Two-sided bounds for a Dirac particle in the Gaussian well

In the continuum in two dimensions (ħ = c = 1, unit mass), the radial Dirac equations are G′ + κG/r = (1 + E − V)F and F′ − κF/r = (1 − E + V)G, with V = −0.8e^(−0.1r²). Bound the lowest level above −1 for κ = −1/2, κ = −3/2 and κ = 1/2. Errors are relative to the binding energy 1 − E.

Bounds are rounded outwards (lower ones down, upper ones up). Errors come from the printed numbers.

Eliminating F shows that Q = ∫[(G′ + κG/r)²/(1 + E − V) + (1 − E + V)G²] dr vanishes on an eigenfunction. Its denominator is positive for E > −1, as V ≤ 0. Completing the square with any guess y(r) for −F/G gives Q ≥ ∫(1 + y²)(L − E)G² dr, where L = V + (1 − y² + y′ − 2κy/r)/(1 + y²). So E ≥ inf L. Since Q falls as E rises, any G with Q < 0 at a trial energy under 1 puts a level below it (Talman's minimax). Averages are taken in G². From a simple start, and with coefficients from convex optimization, each step adds the term that does best and can be rounded and proved in interval arithmetic, with near ties going to the shorter formula. A few of the others, picked by rank, are compared with it, using unrounded and uncertified optima. The tables give L at a few radii, the lower bound's error, and the time to round and prove it. Errors are measured from the middle of a validated node count's interval.

Take κ = −1/2.
1. With y = 0.2, L = V + (0.96 + 0.2/r)/1.04 ≥ 0.389, tightest at r ≈ 1.1.
2. Adding r/(25 + r²) removes 89% of the error. That gain would be 86% as large with r e^(−0.2r) and 35% with 1/(0.5 + r). The constant drops out. With y = 4.4r/(25 + r²), y′ + y/r = 220/(25 + r²)² and L ≥ 0.53, tightest at r ≈ 1.6.
3. Adding r/√(4 + r²) removes 60% of the error. That gain would be 98% as large with r/(4 + r²) and under 1% with e^(−r). With y = 6.3r/(25 + r²) − 0.163r/√(4 + r²), y′ + y/r = 315/(25 + r²)² − 0.163(8 + r²)/(4 + r²)^(3/2) and L ≥ 0.5402, tightest at r ≈ 2.0.
4. Adding r/(5 + r) removes 67% of the error. That gain would be 81% as large with r/√(25 + r²) and 24% with r/√(0.0025 + r²). With y = 4.9r/(25 + r²) − 0.29r/√(4 + r²) + 0.677r/(5 + r), y′ + y/r = 245/(25 + r²)² − 0.29(8 + r²)/(4 + r²)^(3/2) + 0.677(10 + r)/(5 + r)² and L ≥ 0.5448, tightest at r ≈ 0.84 and 2.3.
A node count gives 0.5470711 < E < 0.5470712.
step | L(0.2) | L(0.7) | L(1.5) | L(2.5) | L(4) | error | time
1 | 1.088 | 0.436 | 0.412 | 0.572 | 0.810 | 35% | 20 ms
2 | 0.551 | 0.543 | 0.530 | 0.552 | 0.638 | 3.8% | 40 ms
3 | 0.5415 | 0.5449 | 0.5432 | 0.5437 | 0.5958 | 1.5% | 0.1 s
4 | 0.5591 | 0.5452 | 0.5464 | 0.5452 | 0.5590 | 0.50% | 0.2 s
G = √r e^(−0.57r) has ⟨V⟩ ≈ −0.57726 and ⟨0.57²/(1.576 − V)⟩ ≈ 0.15244, whose sum is below −0.424, so E ≤ 0.576 (6.4%). G = √r e^(−1.08√(r² + 6.25)) has ⟨V⟩ ≈ −0.61005005 and ⟨(1.08r/√(6.25 + r²))²/(1.547127 − V)⟩ ≈ 0.15717631, whose sum is below −0.452873, so E ≤ 0.547127 (0.012%). The Schrödinger equation gives about 0.54839, rest mass included, which these bounds exclude even without the node count.

Take κ = −3/2.
1. With y = 0.3, L = V + (0.91 + 0.9/r)/1.09 ≥ 0.711, tightest at r ≈ 2.0.
2. Adding r/(25 + r²) removes 85% of the error. That gain would be 85% as large with r e^(−0.2r). The constant drops out. With y = 4.2r/(25 + r²), y′ + 3y/r = 8.4(50 + r²)/(25 + r²)² and L ≥ 0.803, tightest at r ≈ 2.4.
3. Adding r/(4 + r²) removes 60% of the error. That gain would be 93% as large with r/√(4 + r²). With y = 4.7r/(25 + r²) − 0.139r/(4 + r²), y′ + 3y/r = 9.4(50 + r²)/(25 + r²)² − 0.278(8 + r²)/(4 + r²)² and L ≥ 0.8126, tightest at r ≈ 0 and 2.7.
A node count gives 0.819056 < E < 0.819057.
step | L(0.7) | L(1.5) | L(2.5) | L(3.8) | L(6) | error | time
1 | 1.253 | 0.747 | 0.737 | 0.863 | 0.951 | 60% | 10 ms
2 | 0.856 | 0.821 | 0.804 | 0.829 | 0.852 | 8.9% | 40 ms
3 | 0.8218 | 0.8246 | 0.8132 | 0.8207 | 0.8274 | 3.6% | 0.1 s
G = r^(3/2) e^(−0.71r) has ⟨V⟩ ≈ −0.39894 and ⟨0.71²/(1.83 − V)⟩ ≈ 0.22837, whose sum is below −0.17, so E ≤ 0.83 (6.0%). G = r^(3/2) e^(−0.962√(r² + 4)) has ⟨V⟩ ≈ −0.4256799 and ⟨(0.962r/√(4 + r²))²/(1.81935 − V)⟩ ≈ 0.2450266, whose sum is below −0.18065, so E ≤ 0.81935 (0.16%).

Take κ = 1/2.
1. With y = −0.8/r + 0.3, y′ − y/r = 1.6/r² − 0.3/r and L ≥ 0.69, tightest at r ≈ 0 and 2.1.
2. Adding r/(25 + r²) removes 90% of the error. That gain would be 98% as large with r e^(−0.2r). With y = −0.7/r − 0.12 + 4.9r/(25 + r²), y′ − y/r = 1.4/r² + 0.12/r − 9.8r²/(25 + r²)² and L ≥ 0.7799, tightest at r ≈ 2.8.
3. Adding r e^(−0.5r) removes 75% of the error. That gain would be 82% as large with r/(4 + r²). With y = −0.772/r + 0.033 + 4.27r/(25 + r²) − 0.102r e^(−0.5r), y′ − y/r = 1.544/r² − 0.033/r − 8.54r²/(25 + r²)² + 0.051r e^(−0.5r) and L ≥ 0.7872, tightest at r ≈ 1.1 and 2.6.
A node count gives 0.789614 < E < 0.789615.
step | L(0.4) | L(1.3) | L(2.3) | L(3.6) | L(6) | error | time
1 | 1.105 | 0.795 | 0.696 | 0.809 | 0.919 | 47% | 60 ms
2 | 0.8358 | 0.7877 | 0.7828 | 0.7890 | 0.8307 | 4.6% | 0.1 s
3 | 0.8044 | 0.7880 | 0.7878 | 0.7913 | 0.7915 | 1.1% | 0.2 s
G = r^(3/2) e^(−0.73r) has ⟨V⟩ ≈ −0.41047 and ⟨(2/r − 0.73)²/(1.802 − V)⟩ ≈ 0.21231, whose sum is below −0.198, so E ≤ 0.802 (5.9%). G = r^(3/2) e^(−1.09√(r² + 6.25)) has ⟨V⟩ ≈ −0.4372166 and ⟨(2/r − 1.09r/√(6.25 + r²))²/(1.78991 − V)⟩ ≈ 0.2271260, whose sum is below −0.21009, so E ≤ 0.78991 (0.14%).

Without the node counts, the best bounds above put E(−3/2) − E(−1/2) between 0.2654 and 0.2746, and E(1/2) − E(−3/2) between −0.0322 and −0.0226, which fixes the sign of this spin–orbit splitting.